Choosing moments to bound the energy of a seven-site cluster with nine bonds in the Hubbard model

The seven sites have one orbital each, and the nine bonds are 1–2–3–4–5, 1–3, 1–5, 1–6, 1–7 and 3–6. The Hamiltonian is H = −t Σ hᵢⱼ + U Σ nᵢ↑nᵢ↓, where hᵢⱼ = Σσ (c†ᵢσ cⱼσ + h.c.) hops along a bond. Here t = −1 and U = 4, so energies are in units of |t|.

E₀ is the lowest energy of this finite lattice model with six electrons. Which of 11 families of constraints raise a lower bound on it most?

Bounds are rounded outwards (lower ones down, upper ones up). Unless stated otherwise, gaps and percentages come from the printed numbers.

The one-electron levels are −2.162, −1.783, −0.405, 0, 0.510, 0.835 and 3.004, so six free electrons close a shell below a gap of 0.405, at a total of −8.70. With the interaction, the best determinant found, with Sᶻ = 1, gives E₀ ≤ −4.407, and a Lanczos vector of spin 0 over 1225 determinants gives E₀ ≤ −5.222. Their difference, 0.815, serves as the correlation energy.

A ground state makes the matrix ⟨A†B⟩ positive semidefinite for A, B in any list of operators, and has ⟨A†(Σnᵢ − 6)⟩ = 0, so the least ⟨H⟩ under these conditions is a lower bound. The first list has 1, cᵢσ, nᵢ, nᵢ↑nᵢ↓, cᵢ↑cᵢ↓, the spins Sᵢ and their adjoints. Averaging over spin rotations and the symmetry (2↔6) leaves 123 unknown moments, and the bound is −8.678. No state has the optimal moments found. They make site 1 empty, single and double with probabilities p₀ = 0.000, p₁ = 1.000 and p₂ = 0.000, for which Cauchy–Schwarz limits √(⟨h₁₂⟩² + ⟨h₁₃⟩² + ⟨h₁₅⟩² + ⟨h₁₆⟩² + ⟨h₁₇⟩²) to √(8p₁)(√p₀ + √p₂) = 0.00, yet they have √(0.687² + 0.520² + 0.660² + 0.687² + 1.526²) = 1.99.

At site 3 the equations of motion are
  [c₃↑, H] = c₁↑ + c₂↑ + c₄↑ + c₆↑ + 4n₃↓c₃↑,
  [n₃↓c₃↑, H] = 4n₃↓c₃↑ + (n₃↓c₁↑ − S⁻₃c₁↓ + c†₁↓c₃↑c₃↓) + (n₃↓c₂↑ − S⁻₃c₂↓ + c†₂↓c₃↑c₃↓) + (n₃↓c₄↑ − S⁻₃c₄↓ + c†₄↓c₃↑c₃↓) + (n₃↓c₆↑ − S⁻₃c₆↓ + c†₆↓c₃↑c₃↓).
They suggest some of these 11 candidates, each taken together with adjoints, spin-rotated images and i ↔ j:
- Hubbard operators: nᵢ↓cᵢ↑ on the 7 sites
- bond hops: c†ᵢσ cⱼσ′ on the 9 bonds
- spin-dressed electrons: Sᶻᵢcⱼ↑ + S⁻ᵢcⱼ↓ on the 9 bonds
- charge-dressed electrons: nᵢcⱼ↑ on the 9 bonds
- pair-dressed holes: c†ⱼ↓cᵢ↑cᵢ↓ on the 9 bonds
- spin-3/2 operators: S⁺ᵢcⱼ↓ on the 9 bonds
- spin twists: Sᵢ×Sⱼ on the 9 bonds
- distant charge dressings: nᵢcₖ↑ on the 11 pairs i, k two bonds apart
- distant hops: c†ᵢσ cₖσ′ on the 11 pairs i, k two bonds apart
- two-site density matrices: ρ ⪰ 0 on the 9 bonds
- three-site density matrices: ρ ⪰ 0 on the 16 connected triples

Each round tries every candidate left. The table gives the share of the remaining gap that it closes, and the best is kept. A row ends when its family is kept. We stop after six rounds. Figures for sets whose bounds aren't printed use unrounded values.

candidate | round 1 | round 2 | round 3 | round 4 | round 5 | round 6
Hubbard operators | 71%
bond hops | 57% | 7% | 7% | 1% | 0.3% | <0.1%
spin-dressed electrons | 0% | 50%
charge-dressed electrons | 32% | 15% | 14% | 11% | 11%
pair-dressed holes | 37% | 7% | 13% | 17%
spin-3/2 operators | 0% | 0% | 7% | 0.2% | 0% | 0%
spin twists | 0% | 0% | 0.3% | 0% | 0% | 0%
distant charge dressings | 4% | 8% | 4% | 4% | 5% | 7%
distant hops | 6% | 0.3% | 6% | 0% | 0% | <0.1%
two-site density matrices | 32% | 7% | 1% | 0% | 0% | 0%
three-site density matrices | 63% | 41% | 27%

round | added | moments | largest block | seconds for the kept set | E₀ ≥ | gap/correlation energy
1 | Hubbard operators | 170 | 12 | 0.06 | −6.222 | 123%
2 | spin-dressed electrons | 366 | 26 | 0.2 | −5.726 | 62%
3 | three-site density matrices | 1002 | 26 | 1.3 | −5.588 | 45%
4 | pair-dressed holes | 1143 | 40 | 1.6 | −5.526 | 37%
5 | charge-dressed electrons | 1359 | 54 | 2.8 | −5.492 | 33%
6 | distant charge dressings | 1771 | 65 | 4.0 | −5.473 | 31%

The spin-dressed electrons work together with the Hubbard operators: they raise the bound by under 0.001 in round 1, but by 0.496 in round 2. Once the Hubbard operators are in, the gain from three-site density matrices falls from 2.166 to 0.411. Leaving one family out of the final set multiplies its gap by 1.57 (Hubbard operators), 1.72 (spin-dressed electrons), 1.27 (three-site density matrices), 1.22 (pair-dressed holes), 1.15 (charge-dressed electrons) and 1.08 (distant charge dressings).

Here are some uncertified moments of the optima found, beside the symmetry-averaged trial state's. Spin correlations are left out where the energy needn't fix them yet.

moment | round 1 | round 2 | round 6 | trial state
⟨n₁⟩ | 0.854 | 0.873 | 0.894 | 0.936
⟨n₂⟩ | 0.906 | 0.886 | 0.845 | 0.714
⟨n₃⟩ | 0.848 | 0.852 | 0.858 | 0.851
⟨n₄⟩ | 0.768 | 0.795 | 0.820 | 0.934
⟨n₅⟩ | 0.781 | 0.810 | 0.830 | 0.923
⟨n₇⟩ | 0.937 | 0.898 | 0.909 | 0.929
⟨n₁↑n₁↓⟩ | 0.082 | 0.100 | 0.111 | 0.128
⟨n₂↑n₂↓⟩ | 0.031 | 0.042 | 0.038 | 0.022
⟨n₃↑n₃↓⟩ | 0.063 | 0.083 | 0.087 | 0.100
⟨n₄↑n₄↓⟩ | 0.041 | 0.052 | 0.058 | 0.077
⟨n₅↑n₅↓⟩ | 0.038 | 0.051 | 0.053 | 0.069
⟨n₇↑n₇↓⟩ | 0.023 | 0.031 | 0.035 | 0.052
⟨h₁₂⟩ | −0.713 | −0.690 | −0.680 | −0.612
⟨h₁₃⟩ | −0.358 | −0.388 | −0.405 | −0.636
⟨h₁₅⟩ | −0.800 | −0.840 | −0.798 | −0.460
⟨h₁₇⟩ | −1.032 | −1.006 | −1.008 | −1.157
⟨h₂₃⟩ | −0.869 | −0.821 | −0.788 | −0.886
⟨h₃₄⟩ | −0.895 | −0.952 | −0.935 | −0.539
⟨h₄₅⟩ | −1.208 | −1.112 | −1.066 | −1.314
⟨S₁·S₂⟩ | – | −0.124 | −0.091 | −0.059
⟨S₁·S₃⟩ | – | −0.003 | 0.005 | −0.019
⟨S₁·S₅⟩ | – | −0.157 | −0.138 | −0.032
⟨S₁·S₇⟩ | – | −0.270 | −0.284 | −0.375
⟨S₂·S₃⟩ | – | −0.165 | −0.127 | −0.128
⟨S₃·S₄⟩ | – | −0.167 | −0.173 | −0.032

With the multipliers checked in interval arithmetic, the families kept give −5.473 ≤ E₀ ≤ −5.222. For other values of U, here is the bracket with the first list and Hubbard operators, and the share of it that one more family closes.

U | −8 | −2 | 1 | 2 | 8 | 16
E₀ ≤ | −26.604 | −12.001 | −7.473 | −6.507 | −4.092 | −3.458
E₀ ≥ | −27.426 | −12.392 | −7.670 | −7.045 | −5.430 | −4.871
bond hops | 10% | 8% | 9% | 8% | 7% | 7%
spin-dressed electrons | 14% | 25% | 66% | 53% | 55% | 60%
charge-dressed electrons | 48% | 36% | 25% | 16% | 21% | 32%
pair-dressed holes | 29% | 21% | 12% | 8% | 7% | 4%
spin-3/2 operators | 0% | 0% | 0% | 0% | 0% | 0%
spin twists | 0% | 0% | 0% | 0% | 0% | 0%
distant charge dressings | 10% | 25% | 22% | 12% | 7% | 8%
distant hops | 0% | 0% | 2% | 3% | <0.1% | 0%
two-site density matrices | 0.2% | 0% | 3% | 2% | 21% | 46%
three-site density matrices | 53% | 37% | 44% | 41% | 51% | 66%